Classical Heisenberg spins on the zincblende lattice, with J₁, J₂′ and J₃

The infinite zincblende lattice has sites (0,0,0) of type A and (1,1,1) of type B, repeated with periods (2,2,0), (2,0,2) and (0,2,2), with metric R² = x² + y² + z². Each site has a classical unit vector S in three dimensions, and H = Σ J Sᵢ·Sⱼ, counting each pair once, with couplings labelled by symmetry class.

class | R² | example | pairs per site
1 | 3 | (0,0,0) to (1,1,1), A–B | 2
2′ | 8 | (−1,−1,1) to (1,1,1), B–B | 3
3 | 11 | (0,0,0) to (−3,1,1), A–B | 6

Bound the ground-state energy per site, E₀, for (J₁, J₂′, J₃) = (−3, −1, 1), (8, 6, 1), (−10, 1, −1) and (2, 1, −1).

Decimal bounds are rounded outwards (lower ones down, upper ones up). Gaps come from the printed bounds.

The Luttinger–Tisza method relaxes |S| = 1 on every site to ⟨|S|²⟩ = 1 on average. The energy is then a quadratic form in Fourier modes, so E₀ ≥ min λ(k), where λ is the lowest eigenvalue of Λ = ½ Σ J e^(ik·r), summed over the separations r from one sublattice to another. Here k·r = ux + vy + wz, and the sublattices are those of (0,0,0) and (1,1,1). The nonzero upper entries are
Λ₁₂ = 2J₁(cos u cos v cos w − i sin u sin v sin w) + 2J₃(cos 3u cos v cos w + i sin 3u sin v sin w + cos u cos 3v cos w + i sin u sin 3v sin w + cos u cos v cos 3w + i sin u sin v sin 3w)
Λ₂₂ = 2J₂′(cos 2u cos 2v + cos 2u cos 2w + cos 2v cos 2w)

Symmetric points of the zone, with some exact eigenvalues, are:
k₁ = (0°, 0°, 0°)
k₂ = (90°, 0°, 0°): −2J₂′, 0
k₃ = (90°, 45°, 0°): −2J₂′, 0
k₄ = (45°, 45°, 45°): J₁ − 3J₃, 3J₃ − J₁

For (−3, −1, 1), in terms of each class's mean C = ⟨Sᵢ·Sⱼ⟩, the energy per site is E = −6C₁ − 3C₂′ + 6C₃ ≥ −15. A squared sum of the spins a, b, c, … of a cluster is never negative, and averaging it over the cluster's symmetry images constrains these means. Brackets give the classes of its pairs. Elaborate squares can do better than simple ones, but are listed only where they match the best bound from λ.
On the 5-site cluster a (1,−1,−1), b (3,1,−1), c (0,0,0), d (3,−1,1), e (1,1,1) [ac, ce in class 1; ab, ad, ae, bd, be, de in 2′; bc, cd in 3], ⟨|b + 2c + d − a − e|²⟩ = 8 − 8C₁ − 4C₂′ + 8C₃, so L₁ = 2 − 2C₁ − C₂′ + 2C₃ ≥ 0. So E + 6 = 3L₁ ≥ 0.
In floating point, λ = −6, 0, 0, −6 at the symmetric points. The least found is −6, at k₁ and k₄.
Collinear spins at azimuth k·r + φ on the site at r (one φ for each sublattice), with k = (45°, 45°, 45°), φ = (0°, 45°), all at polar angle 90° (as whenever none is given), have C = (1/2, 0, −1/2) and E = −6. So E₀ = −6. Relative to the size of the upper bound, the gaps were 150% (bonds) and 0 (squares).

For (8, 6, 1), E = 16C₁ + 18C₂′ + 6C₃ ≥ −40.
On the sites of L₁, ⟨|a + b + 2c + d + e|²⟩ = 8 + 8C₁ + 12C₂′ + 8C₃, so L₂ = 2 + 2C₁ + 3C₂′ + 2C₃ ≥ 0.
On the centred tetrahedron a (1,−1,−1), b (−1,1,−1), c (0,0,0), d (−1,−1,1), e (1,1,1) [ac, bc, cd, ce in 1; ab, ad, ae, bd, be, de in 2′], ⟨|a + b + 2c + d + e|²⟩ = 8 + 16C₁ + 12C₂′, so L₃ = 2 + 4C₁ + 3C₂′ ≥ 0.
On the sites of L₁, L₄ = ⟨|a + b + c + d + e|²⟩ = 5 + 4C₁ + 12C₂′ + 4C₃ ≥ 0. So E + 45/4 = (5/2)L₂ + (5/2)L₃ + (1/4)L₄ ≥ 0.
Here λ = −10.4253, −12, −12, −5 at the symmetric points. The least found is −12, at k₂ and k₃. That is weaker than the bound so far. The eigenvector at (90°, 30°, 0°) would need |S|² = (0, 2) on the sublattices.
Lyons and Kaplan fix ⟨|S|²⟩ on each type of site, so a shift of Λ’s diagonal that sums to zero costs unit spins nothing. Adding −23/24 on A and 23/24 on B lifts the least λ to −11.0417, at k₁, k₂ and k₃. A grid of N steps along each reciprocal period misses at most B(2π/N)²/8, where B sums bounds on Λ's second derivatives in those phases. With B = 603/8, the grid N = 512 (refined only where needed, in interval arithmetic) has the least λ = −11.04167, and so proves E₀ ≥ −11.0431, in 7 s.
Coplanar spins with k = (110.8°, 0°, 0°), φ = (0°, 0°) have C = (−0.355107, −0.165199, 0.058663) and E ≤ −8.3033. Coplanar spins with k = (180°, 90°, 0°), φ = (0°, 0°) and polar angles (0°, 117.3°) have C = (−0.45865, −0.05285, −0.45865) and E ≤ −11.0416. So −11.0431 ≤ E₀ ≤ −11.0416. The gaps were 262% (bonds), 1.9% (squares) and 0.014% (Lyons–Kaplan, all from the grid and rounding).

For (−10, 1, −1), E = −20C₁ + 3C₂′ − 6C₃ ≥ −29.
On (0,0,0), (3,−1,1), (1,1,1) [ac in 1; bc in 2′; ab in 3], ⟨|2a − b − c|²⟩ = 6 − 4C₁ + 2C₂′ − 4C₃, so L₅ = 3 − 2C₁ + C₂′ − 2C₃ ≥ 0. So E + 23 = 3L₅ + 14(1 − C₁) ≥ 0.
Here λ = −23.1725, −2, −2, −7 at the symmetric points. The least found is −23.1725, at k₁. That is weaker than the bound so far. The eigenvector at (0°, 0°, 0°) would need |S|² = (1.11, 0.89) on the sublattices.
Adding 3 on A and −3 on B lifts the least λ to −23, at k₁.
Collinear spins with k = (0°, 0°, 0°), φ = (0°, 0°) have C = (1, 1, 1) and E = −23. So E₀ = −23. The gaps were 26% (bonds) and 0 (squares).

For (2, 1, −1), E = 4C₁ + 3C₂′ − 6C₃ ≥ −13.
On the sites of L₁, ⟨|a − b + 2c − d + e|²⟩ = 8 + 8C₁ − 4C₂′ − 8C₃, so L₆ = 2 + 2C₁ − C₂′ − 2C₃ ≥ 0.
On a (3,1,−1), b (0,0,0), c (1,−3,1), d (3,−1,1), e (1,−1,3) [ad, cd, ce, de in 2′; ab, bc, bd, be in 3; ac, ae in a further class 6′, with R² = 24], ⟨|a − 2b + c + d + e|²⟩ = 8 + 8C₂′ − 16C₃ + 4C₆′, so 2 + 2C₂′ − 4C₃ + C₆′ ≥ 0. On a (1,−1,−1), b (0,0,0), c (−3,1,1), d (−1,3,1), e (−1,1,3) [ab in 1; cd, ce, de in 2′; bc, bd, be in 3; ac, ad, ae in 6′], ⟨|a + 2b − c − d − e|²⟩ = 8 + 4C₁ + 6C₂′ − 12C₃ − 6C₆′, so 4 + 2C₁ + 3C₂′ − 6C₃ − 3C₆′ ≥ 0. Adding these two with weights 3 and 1 cancels C₆′ and leaves L₇ = 10 + 2C₁ + 9C₂′ − 18C₃ ≥ 0. So E + 5 = (1/2)L₃ + (3/4)L₆ + (1/4)L₇ ≥ 0.
Here λ = −0.6056, −2, −2, −5 at the symmetric points. The least found is −5, at k₄.
Collinear spins with k = (45°, 45°, 45°), φ = (0°, −135°) have C = (−1/2, 0, 1/2) and E = −5. So E₀ = −5. The gaps were 160% (bonds) and 0 (squares).